Two unequal rooms joined by one door

The hard box 0 < x < 5, 0 < y < 6 has a thin hard wall at x = 3, open for 0 < y < 1. Bound the lowest levels of the continuum −∇².

Bounds, including those on the lowest level's shift, are rounded outwards (lower ones down, upper ones up). Gaps, percentages and the shift come from the printed numbers.

Without the wall, the first levels are 61π²/900 = 0.6689 and 34π²/225 = 1.491. With the door shut, the first is 5π²/36 = 1.370778. At energy E, the mode sin qy with q = mπ/6 has κ = √(q² − E), and with unit value at the wall and zero at both ends, its slope drops there by D = κ(coth 3κ + coth 2κ).

Weinstein's method lowers the levels by relaxing ψ = 0 on the wall to the single condition ∫gψ dy = 0. Take g = 2 on (1, 1.25) and 1 on (1.25, 6), so that G = ∫g sin qy dy = [2 cos(q) − cos(5q/4) − cos(6q)]/q. At E = 1.32:

m | κ | D | G | G²/D ≤
1 | 1.022665i | −14.396 | 3.70264 | −0.9523
2 | 0.47263i | 0.41422 | −0.24715 | 0.1475
3 | 1.07117 | 2.1757 | 0.88024 | 0.3562
4 | 1.75114 | 3.506 | −0.5414 | 0.0837
5 | 2.3524 | 4.705 | 0.099 | 0.0021
6 | 2.924 | 5.8480 | −0.72985 | 0.0911
7 | 3.4805 | 6.961 | −0.164 | 0.0039
8 | 4.028 | 8.056 | −0.597 | 0.0443
9 | 4.570 | 9.140 | 0.016 | 0.0001
10 | 5.108 | 10.22 | −0.184 | 0.0034

The later terms add at most 0.0696, for a total of at most −0.1504. A negative total means that the constraint removes the one level below E, so λ₁ ≥ 1.32. From above, let ψ solve −∇²ψ = Eψ in each room. Across the door it is piecewise linear, with 0 at the ends and 1 at 0.5. Its transform is F = [4 sin(q/2) − 2 sin(q)]/q². At E = 1.37:

m | κ | D | F | F²D ≤
1 | 1.04682583i | −939.3 | 0.1287 | −15.55
2 | 0.52285i | 0.3041 | 0.244 | 0.02
3 | 1.0476 | 2.131 | 0.336 | 0.25
4 | 1.737 | 3.477 | 0.395 | 0.55
5 | 2.342 | 4.684 | 0.418 | 0.82
6 | 2.9154 | 5.831 | 0.405 | 0.96
7 | 3.4733 | 6.947 | 0.362 | 0.92
8 | 4.022 | 8.044 | 0.296 | 0.71
9 | 4.5647 | 9.129 | 0.2174 | 0.44
10 | 5.103 | 10.21 | 0.136 | 0.19

The later terms add at most 0.56, for a total of at most −10.13. This has the sign of ∫|∇ψ|² − Eψ², so λ₁ ≤ 1.37. With several functions of each kind the sums become matrices, whose negative eigenvalues count the levels. The first row below starts afresh, with a constant g on each piece of wall and a single hat function in each door, and later rows subdivide these, most finely near the wall's tips.

functions g, ψ | λ₁ | λ₂ | λ₃ | λ₄ | λ₁'s gap/shift | time
1, 1 | 1.314 to 1.369 | 1.51 to 2.19 | 2.54 to 2.74 | 2.70 to 3.52 | 1554% | 0.1 s
4, 2 | 1.354 to 1.368 | 2.137 to 2.182 | 2.672 to 2.730 | 3.23 to 3.50 | 395% | 0.1 s
8, 5 | 1.3660 to 1.3674 | 2.171 to 2.180 | 2.723 to 2.728 | 3.466 to 3.489 | 40% | 0.2 s
16, 12 | 1.36706 to 1.36723 | 2.178 to 2.180 | 2.726 to 2.728 | 3.483 to 3.486 | 4.8% | 0.2 s

The shift of λ₁ from the shut room is 0.00354 to 0.00372, and the table divides by the first. That is 0.5% of what removing the wall would give, with 17% of it open.